BC₃²²⁺ as a square: a two-sided bound from Temple's inequality, with the next level bounded by Sturmians

An electron moves around these fixed nuclei, with positions (x, y, z) in bohr:
  1: charge 5 at (0.134, 0.134, 0)
  2: charge 6 at (−0.106, 0.134, 0)
  3: charge 6 at (−0.106, −0.106, 0)
  4: charge 6 at (0.134, −0.106, 0)
E is the ground-state energy. In atomic units, without the constant repulsion between the nuclei, H = −∇²/2 + V, where V is the sum over the nuclei of −(charge)/(distance from the nucleus). Write Δ for ∇².
A variational calculation with many Gaussians gives E ≈ −91.86 (computed). It guides the search, but the proof does not rely on it. The task is to bound E from both sides, without a basis set. Proved bounds are rounded outwards at each step, and the window comes from the printed bounds.

Let E₁ be the next level among states that are even in z, as the lowest one is. On these states (H − E)(H − E₁) ≥ 0, as no level lies between. For a trial state with mean ⟨H⟩ < E₁ and variance σ² = ⟨H²⟩ − ⟨H⟩², that gives
  ⟨H⟩ − σ²/(E₁ − ⟨H⟩) ≤ E ≤ ⟨H⟩ (Temple's inequality).
E₁ may be replaced by a proved lower bound that is still above ⟨H⟩, but not by a variational estimate, which is too high. So first bound E₁ from below.

Let T = (k² − ∇²)/2. By the Birman–Schwinger principle, H has as many levels below −k²/2 as −kT⁻¹V has eigenvalues above k. For one nucleus of charge Z, that operator's eigenvalues are Z/n, and its eigenfunctions are the Sturmians of shell n, which are hydrogen-like orbitals that all have the exponent k. Keep the shells n ≤ N on each nucleus, and raise its other eigenvalues to Z/(N + 1). In the inner product ⟨f|T|g⟩, that gives
  −kT⁻¹V ≤ C + F,
where the number C is the sum of Z/(N + 1) over the nuclei, and F is the sum of Z(1/n − 1/(N + 1)) times the projection on each shell that is kept. F has finite rank, so its eigenvalues are those of a small matrix of the Sturmians' overlaps. These are polynomials times exponentials, such as (1 + kR) exp(−kR) for two 1s Sturmians a distance R apart. If C plus F's second largest eigenvalue on these states is at most k, then E₁ ≥ −k²/2. Each step tries one more shell on each group of nuclei, up to N = 3, and keeps the best if it gains enough. Here are the smallest such k, rounded up, as shells are added, where N is listed for the groups of nuclei {1}, {2, 4} and {3}:
  N | size of the matrix | C | k | F's two largest eigenvalues | −k²/2, rounded down
  1, 1, 1 | 4 | 11.500 | 14.4 | 3.850, 2.867 | −104
  2, 1, 1 | 7 | 10.667 | 13.8 | 4.374, 3.053 | −96
  1, 2, 1 | 10 | 9.500 | 13.4 | 5.193, 3.829 | −90 (kept)
  1, 1, 2 | 7 | 10.500 | 13.8 | 4.655, 3.222 | −96
  2, 2, 1 | 13 | 8.667 | 12.7 | 5.941, 3.954 | −81
  1, 3, 1 | 22 | 8.500 | 13 | 6.161, 4.425 | −85
  1, 2, 2 | 13 | 8.500 | 12.5 | 6.221, 3.993 | −79 (kept)
  2, 2, 2 | 16 | 7.667 | 11.9 | 7.003, 4.167 | −71 (kept)
  1, 3, 2 | 25 | 7.500 | 12.2 | 7.234, 4.646 | −75
  1, 2, 3 | 19 | 8.000 | 12.4 | 6.721, 4.314 | −77
  3, 2, 2 | 22 | 7.250 | 11.8 | 7.427, 4.446 | −70
  2, 3, 2 | 28 | 6.667 | 11.6 | 8.075, 4.871 | −68 (kept)
  2, 2, 3 | 22 | 7.167 | 11.7 | 7.569, 4.515 | −69
One more step, not shown, raises the bound by less than 5% of its distance from the computed E, so it is not kept. At k = 11.6, the condition was verified in interval arithmetic, which proves E₁ ≥ −68.

Terms that are alike share a coefficient, and are written as sums:
  Σ is over all the nuclei
  Σ_C is over nucleus 3
  Σ_K is over the pairs (1, 2) and (1, 4), 0.24 apart
  Σ_L is over the pairs (2, 3) and (4, 3), 0.24 apart
  Σ_M is over the pair (1, 3), 0.34 apart
  Σ_N is over the pair (2, 4), 0.34 apart
  Σ_T is over the triples (1, 2, 3) and (1, 4, 3)
Inside a sum, a, b and d are the electron's distances from the first, second and third nucleus. So |∇a| = 1 and Δa = 2/a, and c = ∇a·∇b is the cosine of the angle between the directions to the two nuclei. Also r² = x² + y² + z².

Now take ψ = P, with P a combination of Slater-like functions, so that Hψ = VP − ΔP/2. The variance is the mean square of Hψ/ψ − ⟨H⟩, the deviation of the local energy. The tables of regions show where that is large, but do not steer the search. Each round scans a fixed list of functions, with exponents and constants sized from the variational calculation, skipping any that are nearly combinations of those in use. Of the candidates that do not raise ⟨H⟩ too far, it keeps the one that gives the least σ². The others shown are sampled afterwards, favouring a low σ² or ⟨H⟩ but leaving out near-ties with the one kept. These rounds are only computed, and the last state is then treated rigorously.

Using the computed E, draw an exponent at random near 0.9√(−2E), and round it. Start with equal orbitals on all the nuclei, P = Σ(exp(−13a)).
Then ⟨H⟩ ≈ −83.2 and σ² ≈ 4500. Temple's correction is about 4500/15 ≈ 300.

Round 1. The variance comes from these regions:
  region | probability | share of σ² | mean deviation there
  within 0.1 of nucleus 1 | 11% | 29% | 46
  within 0.1 of nucleus 2 or 4 | 21% | 40% | 32
  within 0.1 of nucleus 3 | 11% | 20% | 30
  in between | 56% | 11% | −26
  over 0.3 from every nucleus | 1% | under 0.5% | −19
Some of the candidates have these Laplacians:
  f = Σ_N((a + b) exp(−6.5a − 6.5b)), Δf = Σ_N((2/a − 13(a + b)/a + 2/b − 13(a + b)/b − 26(1 + c) + 84.5(1 + c)(a + b)) exp(−6.5a − 6.5b)).
  f = Σ_K(ab exp(−10a − 10b)), Δf = Σ_K((2a/b + 2b/a − 20a(2 + c) − 20b(2 + c) + 2c + 200ab(1 + c)) exp(−10a − 10b)).
  f = Σ_L(exp(−13b)/(0.2 + a)), Δf = Σ_L((−26/(b(0.2 + a)) + 169/(0.2 + a) − 2/(a(0.2 + a)²) + 26c/(0.2 + a)² + 2/(0.2 + a)³) exp(−13b)).
  f = exp(−13√(0.1 + r²)), Δf = (169r²/(0.1 + r²) + 13r²/((0.1 + r²)√(0.1 + r²)) − 39/√(0.1 + r²)) exp(−13√(0.1 + r²)).
With the coefficients that minimize σ² for each of the 90 candidates, the results include:
  function | its coefficient | ⟨H⟩ | σ²
  Σ_N((a + b) exp(−6.5a − 6.5b)) | 51 | −90.78 | 94.6
  Σ_K(ab exp(−10a − 10b)) | 250 | −88.94 | 510
  Σ_L(exp(−13b)/(0.2 + a)) | no gain (meaning under about 1%)
  exp(−13√(0.1 + r²)) | 92 | −91.16 | 98.5
  Σ_T((a + b + d) exp(−4.4a − 4.4b − 4.4d)) | 18 | −91.00 | 83.7
  Σ_N(exp(−13b)/(0.5 + a) + exp(−13a)/(0.5 + b)) | 0.23 | −83.36 | 4420
Keep Σ_T((a + b + d) exp(−4.4a − 4.4b − 4.4d)). Rounded, P = Σ(exp(−13a)) + 20 Σ_T((a + b + d) exp(−4.4a − 4.4b − 4.4d)).
Then ⟨H⟩ ≈ −91.0 and σ² ≈ 85. Temple's correction is about 85/23 ≈ 3.7.

Round 2. The variance comes from these regions:
  region | probability | share of σ² | mean deviation there
  within 0.1 of nucleus 1 | 7% | 14% | 6
  within 0.1 of nucleus 2 or 4 | 13% | 36% | −13
  within 0.1 of nucleus 3 | 7% | 7% | −8
  in between | 70% | 39% | 2
  over 0.3 from every nucleus | 3% | 4% | 10
Some of the candidates have these Laplacians:
  f = Σ_L((a − b)² exp(−6.5a − 6.5b)), Δf = Σ_L((4(a − b)/a − 13(a − b)²/a − 4(a − b)/b − 13(a − b)²/b + 4(1 − c) + 84.5(1 + c)(a − b)²) exp(−6.5a − 6.5b)).
  f = Σ_N(exp(−6.5a − 6.5b)), Δf = Σ_N((−13/a − 13/b + 84.5(1 + c)) exp(−6.5a − 6.5b)).
  f = r² exp(−13√(0.03 + r²)), Δf = (6 + 169r⁴/(0.03 + r²) + 13r⁴/((0.03 + r²)√(0.03 + r²)) − 91r²/√(0.03 + r²)) exp(−13√(0.03 + r²)).
  f = Σ_M(exp(−13a)/(0.2 + b)), Δf = Σ_M((−26/(a(0.2 + b)) + 169/(0.2 + b) − 2/(b(0.2 + b)²) + 26c/(0.2 + b)² + 2/(0.2 + b)³) exp(−13a)).
With the coefficients that minimize σ² for each of the 89 candidates, the results include:
  function | its coefficient | ⟨H⟩ | σ²
  Σ_L((a − b)² exp(−6.5a − 6.5b)) | 8.3 | −90.99 | 81.3
  Σ_N(exp(−6.5a − 6.5b)) | 8.6 | −91.50 | 34.0
  r² exp(−13√(0.03 + r²)) | −140 | −91.50 | 52.4
  Σ_M(exp(−13a)/(0.2 + b)) | −0.24 | −91.12 | 66.3
Keep Σ_N(exp(−6.5a − 6.5b)). Rounded, P = Σ(exp(−13a)) + 15 Σ_T((a + b + d) exp(−4.4a − 4.4b − 4.4d)) + 9 Σ_N(exp(−6.5a − 6.5b)).
Then ⟨H⟩ ≈ −91.5 and σ² ≈ 34. Temple's correction is about 34/24 ≈ 1.4.

Round 3. The variance comes from these regions:
  region | probability | share of σ² | mean deviation there
  within 0.1 of nucleus 1 | 6% | 12% | −1
  within 0.1 of nucleus 2 or 4 | 15% | 9% | −1.7
  within 0.1 of nucleus 3 | 6% | 44% | −14
  in between | 70% | 31% | 1.4
  over 0.3 from every nucleus | 3% | 4% | 7
Some of the candidates have these Laplacians:
  f = Σ_N(b exp(−13a) + a exp(−13b)), Δf = Σ_N((2/b − 26b/a + 169b − 26c) exp(−13a) + (2/a − 26a/b + 169a − 26c) exp(−13b)).
  f = Σ_M(exp(−13b)/(0.5 + a)), Δf = Σ_M((−26/(b(0.5 + a)) + 169/(0.5 + a) − 2/(a(0.5 + a)²) + 26c/(0.5 + a)² + 2/(0.5 + a)³) exp(−13b)).
  f = Σ_L(exp(−6.5a − 6.5b)/(a + b)), Δf = Σ_L((−13/(a(a + b)) − 13/(b(a + b)) + 84.5(1 + c)/(a + b) − 2/(a(a + b)²) − 2/(b(a + b)²) + 26(1 + c)/(a + b)² + 4(1 + c)/(a + b)³) exp(−6.5a − 6.5b)).
  f = Σ_L(exp(−2.6a − 10.4b)), Δf = Σ_L((−5.2/a − 20.8/b + 6.76(17 + 8c)) exp(−2.6a − 10.4b)).
With the coefficients that minimize σ² for each of the 88 candidates, the results include:
  function | its coefficient | ⟨H⟩ | σ²
  Σ_N(b exp(−13a) + a exp(−13b)) | −0.44 | −91.53 | 32.5
  Σ_M(exp(−13b)/(0.5 + a)) | 0.52 | −91.65 | 23.1
  Σ_L(exp(−6.5a − 6.5b)/(a + b)) | 0.34 | −91.66 | 21.1
  Σ_L(exp(−2.6a − 10.4b)) | 0.93 | −91.73 | 17.8
Keep Σ_L(exp(−2.6a − 10.4b)). Rounded, P = Σ(exp(−13a)) + 16 Σ_T((a + b + d) exp(−4.4a − 4.4b − 4.4d)) + 13 Σ_N(exp(−6.5a − 6.5b)) + 0.9 Σ_L(exp(−2.6a − 10.4b)).
Then ⟨H⟩ ≈ −91.73 and σ² ≈ 18. Temple's correction is about 18/24 ≈ 0.75.

Round 4. The variance comes from these regions:
  region | probability | share of σ² | mean deviation there
  within 0.1 of nucleus 1 | 6% | 14% | −5
  within 0.1 of nucleus 2 or 4 | 15% | 14% | −2.2
  within 0.1 of nucleus 3 | 8% | 25% | −5
  in between | 69% | 42% | 1.2
  over 0.3 from every nucleus | 2% | 5% | 6
Some of the candidates have these Laplacians:
  f = Σ_M(b exp(−13a)), Δf = Σ_M((2/b − 26b/a + 169b − 26c) exp(−13a)).
  f = Σ_C(exp(−13a)/(0.5 + a)), Δf = Σ_C((−26/(a(0.5 + a)) + 169/(0.5 + a) − 2/(a(0.5 + a)²) + 26/(0.5 + a)² + 2/(0.5 + a)³) exp(−13a)).
  f = Σ_L(ab exp(−10a − 10b)), Δf = Σ_L((2a/b + 2b/a − 20a(2 + c) − 20b(2 + c) + 2c + 200ab(1 + c)) exp(−10a − 10b)).
  f = z² exp(−13√(0.1 + r²))/(0.1 + r²), Δf = (2/(0.1 + r²) − 91z²/((0.1 + r²)√(0.1 + r²)) − 14z²/(0.1 + r²)² + 169r²z²/(0.1 + r²)² + 65r²z²/((0.1 + r²)²√(0.1 + r²)) + 8r²z²/(0.1 + r²)³) exp(−13√(0.1 + r²)).
With the coefficients that minimize σ² for each of the 87 candidates, the results include:
  function | its coefficient | ⟨H⟩ | σ²
  Σ_M(b exp(−13a)) | no gain
  Σ_M(exp(−13b)/(0.5 + a)) | −1.7 | −91.77 | 11.6
  Σ_C(exp(−13a)/(0.5 + a)) | −0.56 | −91.77 | 11.4
  Σ_L(ab exp(−10a − 10b)) | 94 | −91.79 | 12.9
  z² exp(−13√(0.1 + r²))/(0.1 + r²) | −67 | −91.78 | 10.7
Keep z² exp(−13√(0.1 + r²))/(0.1 + r²). Rounded, P = Σ(exp(−13a)) + 17 Σ_T((a + b + d) exp(−4.4a − 4.4b − 4.4d)) + 11 Σ_N(exp(−6.5a − 6.5b)) + 0.8 Σ_L(exp(−2.6a − 10.4b)) − 70z² exp(−13√(0.1 + r²))/(0.1 + r²).
Then ⟨H⟩ ≈ −91.79 and σ² ≈ 11. Temple's correction is about 11/24 ≈ 0.46.

Round 5. The variance comes from these regions:
  region | probability | share of σ² | mean deviation there
  within 0.1 of nucleus 1 | 6% | 15% | −2
  within 0.1 of nucleus 2 or 4 | 15% | 14% | −2.0
  within 0.1 of nucleus 3 | 8% | 28% | −3
  in between | 69% | 39% | 0.9
  over 0.3 from every nucleus | 2% | 4% | 1.5
Some of the candidates have these Laplacians:
  f = Σ_L(exp(−20a − 20b)), Δf = Σ_L((−40/a − 40/b + 800 + 800c) exp(−20a − 20b)).
  f = Σ_K((b − a) exp(−13b)), Δf = Σ_K((−2/a + 2/b − 52 + 26a/b − 169a + 169b + 26c) exp(−13b)).
  f = Σ_L((b − a) exp(−13b)), Δf = Σ_L((−2/a + 2/b − 52 + 26a/b − 169a + 169b + 26c) exp(−13b)).
  f = Σ_L((b² − a²) exp(−40b)), Δf = Σ_L((80a²/b − 240b − 1600a² + 160ac + 1600b²) exp(−40b)).
  f = Σ_L(exp(−13b)/(0.5 + a)), Δf = Σ_L((−26/(b(0.5 + a)) + 169/(0.5 + a) − 2/(a(0.5 + a)²) + 26c/(0.5 + a)² + 2/(0.5 + a)³) exp(−13b)).
With the coefficients that minimize σ² for each of the 86 candidates, the results include:
  function | its coefficient | ⟨H⟩ | σ²
  Σ_L(exp(−20a − 20b)) | no gain
  Σ_K((b − a) exp(−13b)) | −0.48 | −91.790 | 10.2
  Σ_L((b − a) exp(−13b)) | 1.1 | −91.821 | 7.02
  Σ_L((b² − a²) exp(−40b)) | 1.2 | −91.811 | 8.12
  Σ_L(exp(−13b)/(0.5 + a)) | −0.56 | −91.819 | 7.32
  Σ_L(ab exp(−10a − 10b)) | 58 | −91.823 | 9.27
Keep Σ_L((b − a) exp(−13b)). Rounded, P = Σ(exp(−13a)) + 16 Σ_T((a + b + d) exp(−4.4a − 4.4b − 4.4d)) + 11 Σ_N(exp(−6.5a − 6.5b)) + 1.5 Σ_L(exp(−2.6a − 10.4b)) − 54z² exp(−13√(0.1 + r²))/(0.1 + r²) + Σ_L((b − a) exp(−13b)).
Then ⟨H⟩ ≈ −91.82 and σ² ≈ 7.1. Temple's correction is about 7.1/24 ≈ 0.30.
One more round still finds a gain, but only five rounds were planned, so stop here.

For the last state kept, integration with interval arithmetic on boxes, with separate bounds at the nuclei and far away, gives −91.840 ≤ ⟨H⟩ ≤ −91.796 and σ² ≤ 7.22. Temple's correction is at most 7.22/23.7 ≤ 0.305, which proves −92.145 ≤ E ≤ −91.796, a window of 0.35.